When does the finite-range well 2/r − 1 first bind in the d wave? Pointwise and averaged bounds

Take H = −∇² − g v(r) (ħ = 1, mass ½) in the continuum in three dimensions, with v(r) = 2/r − 1 for r < 1 and v = 0 beyond. Bound states with ℓ = 2 appear at g = g₁, g₂, …. Write the radial function at zero energy as r²f, and bound g₁ by iterating from f₀ = 1. Compare the start 1 − 5r²/7, and the case of ℓ = 3.

Bounds are rounded outwards (lower ones down, upper ones up), and Temple's parameter ρ is rounded down. Errors and gaps come from the printed numbers.

Let h = Gf be the bounded solution of −h″ − 6h′/r = v f on r ≤ 1 with h′(1) = −5h(1), which joins on to the radial function 1/r³ outside. G has a positive kernel and eigenvalues 1/gⱼ, so g₁ lies between the extremes of f/Gf for any positive f (Collatz–Wielandt). Put fₙ₊₁ = Gfₙ.

v f₀ = 2/r − 1
f₁ = 3/10 − r/3 + r²/14
f₀/f₁ has its minimum 1/(3/10) = 10/3 ≈ 3.3333 at r = 0, and has its maximum 1/(4/105) = 105/4 = 26.25 at r = 1. Indeed f₀ − (10/3)f₁ = 5r(14 − 3r)/63 ≥ 0.
v f₁ = 3/(5r) − 29/30 + 10r/21 − r²/14
f₂ = 649/12600 − r/10 + 29r²/420 − 5r³/252 + r⁴/504
f₁/f₂ has its minimum (3/10)/(649/12600) = 3780/649 ≈ 5.8243 at r = 0, and has its maximum (4/105)/(17/6300) = 240/17 ≈ 14.118 at r = 1.
v f₂ = 649/(6300r) − 3169/12600 + 5r/21 − 137r²/1260 + r³/42 − r⁴/504
f₃ = 2561/378000 − 649r/37800 + 3169r²/176400 − 5r³/504 + 137r⁴/45360 − r⁵/2100 + r⁶/33264
f₂/f₃ has its minimum (649/12600)/(2561/378000) = 19470/2561 ≈ 7.6025 at r = 0, and has its maximum (17/6300)/(2447/10914750) = 58905/4894 ≈ 12.036 at r = 1. Then f₄ is found in the same way, but not written out.

G is symmetric, so aᵢ₊ⱼ = ∫₀¹ r⁶ v fᵢ fⱼ dr depends only on i + j, and each aₖ/aₖ₊₁ is a Rayleigh quotient above g₁.
a₀ = 1/3 − 1/7 = 4/21 ≈ 0.1904762
a₁ = 1/10 − 29/210 + 5/84 − 1/126 = 17/1260 ≈ 0.01349206, a₀/a₁ = 240/17 ≈ 14.11765
a₂ = 649/37800 − 3169/88200 + 5/168 − 137/11340 + 1/420 − 1/5544 = 2447/2182950 ≈ 0.001120960, a₁/a₂ = 58905/4894 ≈ 12.03617
a₃ = 28103/283783500 ≈ 0.00009902972, a₂/a₃ = 318110/28103 ≈ 11.31943
a₄ ≈ 8.990076×10⁻⁶, a₃/a₄ = 70819560/6429113 ≈ 11.01545

Temple's inequality needs a number ρ ≤ g₂. Here Tr G = ∫₀¹ r v dr/5 = 3/10 = 0.3, so g₁ ≤ a₁/a₂ ≤ 12.04 gives g₂ ≥ 1/(3/10 − 1/12.04) ≥ 4.6, which is no use, being below g₁. Likewise Tr G² = 41/3150 ≈ 0.013016 gives g₂ ≥ 12.7. Likewise Tr G³ = 61/63000 ≈ 0.00096825 gives g₂ ≥ 13.6. With ρ = 13.6, g₁ ≥ (ρaₖ₊₁ − aₖ)/(ρaₖ₊₂ − aₖ₊₁) if the numerator is positive, and k = 2 gives about 0.000225844/0.0000232353. The row for fₙ gives the extremes of fₙ₋₁/fₙ, and then Temple's lower and Rayleigh's upper bound from the unrounded moments up to a₂ₙ, each pair with its relative gap.

iterate | least ratio | greatest | gap/g₁ | Temple | Rayleigh | gap/g₁
f₁ | 3.3 | 26.3 | 214% | none | 12.1 | open
f₂ | 5.8 | 14.2 | 78% | 9.7 | 11.02 | 12%
f₃ | 7.6 | 12.1 | 42% | 10.53 | 10.805 | 2.6%
f₄ | 8.8 | 11.32 | 23% | 10.684 | 10.752 | 0.63%

A validated node count gives 10.7324 < g₁ < 10.7325, and g₂ ≈ 20.44. Measured from the middle of that interval, the last step divided the least ratio's error by 1.6 and Rayleigh's by 3.7. Knowing g₂ ≥ 20.4 would raise Temple's bound at f₂ to 10.658, and cut its error from 9.6% to 0.69%.

Starting instead from f₀ = 1 − 5r²/7:
v f₀ = 2/r − 1 − 10r/7 + 5r²/7
f₁ = 101/420 − r/3 + r²/14 + 5r³/84 − 5r⁴/252
f₀/f₁ has its minimum 1/(101/420) = 420/101 ≈ 4.1584 at r = 0, and has its maximum (2/7)/(23/1260) = 360/23 ≈ 15.652 at r = 1. Indeed f₀ − (420/101)f₁ = 5r(588 − 429r − 105r² + 35r³)/2121 ≥ 0.
v f₁ = 101/(210r) − 127/140 + 10r/21 + r²/21 − 25r³/252 + 5r⁴/252
f₂ = 49/1350 − 101r/1260 + 127r²/1960 − 5r³/252 − r⁴/756 + r⁵/504 − 5r⁶/16632
f₁/f₂ has its minimum (101/420)/(49/1350) = 4545/686 ≈ 6.6254 at r = 0, and has its maximum (23/1260)/(4229/2910600) = 53130/4229 ≈ 12.563 at r = 1.
a₀ = 1/3 − 1/7 − 5/14 + 10/63 + 5/49 − 25/539 = 463/9702 ≈ 0.04772212
a₁ = 10159/2522520 ≈ 0.004027322, a₀/a₁ = 120380/10159 ≈ 11.84959
a₂ ≈ 0.0003576797, a₁/a₂ = 38401020/3410521 ≈ 11.25958
So a₁/a₂ gives g₁ ≤ 11.26, an error of 4.9% instead of 13%, and f₁/f₂ lies between 6.6 and 12.6, a gap of 56% instead of 78%.

For ℓ = 3, the radial function is r³f, −h″ − 8h′/r = v f with h′(1) = −7h(1), and aᵢ₊ⱼ = ∫₀¹ r⁸ v fᵢ fⱼ dr. From f₀ = 1:
v f₀ = 2/r − 1
f₁ = 3/14 − r/4 + r²/18
f₀/f₁ has its minimum 1/(3/14) = 14/3 ≈ 4.6667 at r = 0, and has its maximum 1/(5/252) = 252/5 = 50.4 at r = 1. Indeed f₀ − (14/3)f₁ = 7r(9 − 2r)/54 ≥ 0.
v f₁ = 3/(7r) − 5/7 + 13r/36 − r²/18
f₂ = 269/10584 − 3r/56 + 5r²/126 − 13r³/1080 + r⁴/792
f₁/f₂ has its minimum (3/14)/(269/10584) = 2268/269 ≈ 8.4312 at r = 0, and has its maximum (5/252)/(73/97020) = 1925/73 ≈ 26.370 at r = 1.
a₀ = 1/4 − 1/9 = 5/36 ≈ 0.1388889
a₁ = 3/56 − 5/63 + 13/360 − 1/198 = 73/13860 ≈ 0.005266955, a₀/a₁ = 1925/73 ≈ 26.36986
a₂ = 269/42336 − 1403/95256 + 67/5040 − 241/41580 + 173/142560 − 1/10296 = 1481/6191640 ≈ 0.0002391935, a₁/a₂ = 358722/16291 ≈ 22.01964
a₃ = 22349/1907025120 ≈ 0.00001171930, a₂/a₃ = 456148/22349 ≈ 20.41022
a₄ ≈ 5.958753×10⁻⁷, a₃/a₄ ≈ 19.66737
Tr G³ = 449/2263800 ≈ 0.00019834 and g₁ ≤ a₁/a₂ ≤ 22.02 allow ρ = 21.2. Temple's quotient at f₂ is about (9.25567×10⁻⁶)/(9.13256×10⁻⁷), so the moments give 10.1 ≤ g₁ ≤ 19.67, while f₁/f₂ lies between 8.4 and 26.4. These gaps are 51% and 96% of the node count's g₁ ≈ 18.81.